The order of the low levels of BeHeH⁵⁺ (line with spacings R and 2R, R = 1 bohr)

Two electrons move in the continuum around fixed nuclei: H, He and Be lie on a line in that order, with spacings R and 2R, where R = 1. In atomic units Ĥ = h₁ + h₂ + 1/r₁₂, with h = −∇²/2 − 1/r_H − 2/r_He − 4/r_Be. Energies omit the nuclear repulsion, 2/1 + 8/2 + 4/3 ≈ 7.333. The point group is C∞v, of whose rotations about the z axis only multiples of 45° are used to sort the states. Levels are numbered 1¹Σ⁺, 2¹Σ⁺, … in each sector. How much of their order can be proved?

Bounds are rounded outwards (lower ones down, upper ones up). Gaps come from the printed numbers.

The states of h below −1.16 are counted by the eigenvalues above 1 of its Birman–Schwinger kernel. Expanding that in 1950 Sturmians, with a bound on the rest, shows that eigenvalue number 29 is at most 0.984, so there are only 28: 10×σ + 5×π + 3×δ + φ. Gaussian orbitals |i⟩ approximate those, and 5×σ + 2×π more allow for correlation. Bounds on their residuals prove h ≥ Σ eᵢ|i⟩⟨i| − 1.16(1 − P), where P projects on all 37. These are the main ones used below, with their radius about the centre of charge, their mean inverse distance from each kind of centre (which shows where they sit) and their e:

orbital | √⟨r²⟩ | ⟨1/r_H⟩ | ⟨1/r_He⟩ | ⟨1/r_Be⟩ | e
1σ | 1.08 | 0.33 | 0.50 | 4.00 | −9.342
2σ | 1.24 | 0.96 | 2.03 | 0.55 | −4.994
3σ | 1.37 | 0.76 | 0.88 | 0.94 | −3.495
1π | 1.50 | 0.37 | 0.54 | 0.98 | −3.313
4σ | 2.0 | 0.28 | 0.38 | 1.05 | −3.001
5σ | 2.2 | 1.00 | 0.95 | 0.47 | −2.532
2π | 1.9 | 0.59 | 0.73 | 0.57 | −2.510

Without repulsion a configuration has its bare energy, the sum of its e. A state with an electron outside P is only known to lie above −9.342 − 1.16 = −10.502, a ceiling on every bound from these orbitals. Bazley's projection restores part of the repulsion: by Cauchy–Schwarz, 1/r₁₂ is at least the operator that is (Q r₁₂ Q)⁻¹ on a set Q of configurations and 0 elsewhere, so that replacement lowers every level. Here Q holds all 1369 products, and the true Ĥ in the same space gives upper bounds (28 s). Each gap is relative to the level's distance below the one-electron ion at −9.337.

level | leading configuration (uncertified) | its bare energy | lower | upper | gap
1¹Σ⁺ | (1σ)² 98% | −9.342 − 9.342 = −18.684 | −16.558 | −16.318 | 3.4%
1³Σ⁺ | 1σ 2σ 99% | −9.342 − 4.994 = −14.336 | −13.819 | −13.808 | 0.25%
2¹Σ⁺ | 1σ 2σ 98% | −9.342 − 4.994 = −14.336 | −13.810 | −13.796 | 0.31%
2³Σ⁺ | 1σ 3σ 92% | −9.342 − 3.495 = −12.837 | −12.127 | −12.106 | 0.76%
3¹Σ⁺ | 1σ 3σ 86% | −9.342 − 3.495 = −12.837 | −12.056 | −12.010 | 1.7%
1³Π | 1σ 1π 90% | −9.342 − 3.313 = −12.655 | −11.871 | −11.846 | 1.0%
1¹Π | 1σ 1π 83% | −9.342 − 3.313 = −12.655 | −11.831 | −11.793 | 1.5%
3³Σ⁺ | 1σ 4σ 79% | −9.342 − 3.001 = −12.343 | −11.595 | −11.573 | 0.98%
4¹Σ⁺ | 1σ 4σ 55% | −9.342 − 3.001 = −12.343 | −11.533 | −11.488 | 2.1%
4³Σ⁺ | 1σ 5σ 74% | −9.342 − 2.532 = −11.874 | −11.402 | −11.375 | 1.3%
5¹Σ⁺ | 1σ 5σ 51% | −9.342 − 2.532 = −11.874 | −11.367 | −11.317 | 2.5%
2³Π | 1σ 2π 87% | −9.342 − 2.510 = −11.852 | −11.323 | −11.298 | 1.3%
2¹Π | 1σ 2π 79% | −9.342 − 2.510 = −11.852 | −11.295 | −11.254 | 2.1%

The same calculation puts every other level at −10.891 or above, so exactly 5·1 + 2·2 + 4·3 + 2·6 = 33 states lie lower, counting each level's spin and spatial degeneracy. The proved order is 1¹Σ⁺ < {1³Σ⁺, 2¹Σ⁺} < 2³Σ⁺ < 3¹Σ⁺ < 1³Π < 1¹Π < 3³Σ⁺ < 4¹Σ⁺ < 4³Σ⁺ < {5¹Σ⁺, 2³Π} < 2¹Π, with overlapping enclosures in braces.

Separate Temple–Lehmann bounds with correlated Gaussians narrow 1¹Σ⁺ to [−16.3339143, −16.3338924], 1³Σ⁺ to [−13.8086280, −13.8085629] and 1³Π to [−11.85154, −11.85032].

Where one configuration makes up at least half of both a triplet and a singlet of the same symmetry, the best of these enclosures test Hund's rule. The means are those of the pure configuration in each spin:

configuration | levels | ⟨r₁₂⟩ | ⟨1/r₁₂⟩ | singlet − triplet | lower level
1σ 2σ | 1³Σ⁺, 2¹Σ⁺ | 2.05, 2.04 | 0.534, 0.552 | [−0.0014371, 0.0126280] | undecided
1σ 3σ | 2³Σ⁺, 3¹Σ⁺ | 1.67, 1.62 | 0.786, 0.939 | [0.050, 0.117] | triplet
1σ 1π | 1³Π, 1¹Π | 1.37, 1.30 | 0.889, 1.02 | [0.01932, 0.05854] | triplet
1σ 4σ | 3³Σ⁺, 4¹Σ⁺ | 1.43, 1.39 | 0.839, 1.01 | [0.040, 0.107] | triplet
1σ 5σ | 4³Σ⁺, 5¹Σ⁺ | 2.78, 2.77 | 0.450, 0.474 | [0.008, 0.085] | triplet
1σ 2π | 2³Π, 2¹Π | 2.27, 2.26 | 0.540, 0.576 | [0.003, 0.069] | triplet